The saturation field of the spin-5/2 Heisenberg chain

Each site n ∈ ℤ has a spin Sₙ of length 5/2 (ħ = 1), and

H = H₀ − h Sᶻ_total, with H₀ = Σₙ Sₙ·Sₙ₊₁.

Bracket h_sat, the least h at which the polarized state is a ground state.

Upper bounds are rounded up, after adding a tiny safety margin.

The polarized state has ⟨H₀⟩ = 6.25 per site. A magnon (one spin lowered by a step) of momentum k costs h + T(k), with T(k) = −5 + 5 cos k.

With u = cos k, h + T = h + 5u − 5. This is h at k = 0 and h − 10 at k = π. Over all k, the largest root in h occurs at k = π. Below it a magnon lowers the energy, so h_sat ≥ h₁ = 10, where h + T = 5(u + 1).

For each spin let ν = s − Sᶻ and β = S⁺/√(2s). Then, summing the quadratic form over sites, H = const + β†(h + T)β + V, with

V = Σₙ [νₙνₙ₊₁ + (h − 5) νₙ(νₙ − 1)/5].

At h = 10, with |A|² = A†A, β†(h + T)β = Σₙ [(1/2) |S⁺ₙ + S⁺ₙ₊₁|²]. Every part is nonnegative at h₁, so h_sat = h₁ exactly.

For comparison, H is the sum of the translates of

K = S₁·S₂ − h[(1/2) (Sᶻ₁ + Sᶻ₂)],

whose polarized state lies below all its states with 1, 2, 3 and 4 magnons beyond h ≈ 10.00000, 9.000, 8.000 and 7.000 respectively (no larger number needs more than the highest of these), so h_sat ≤ 10.00001.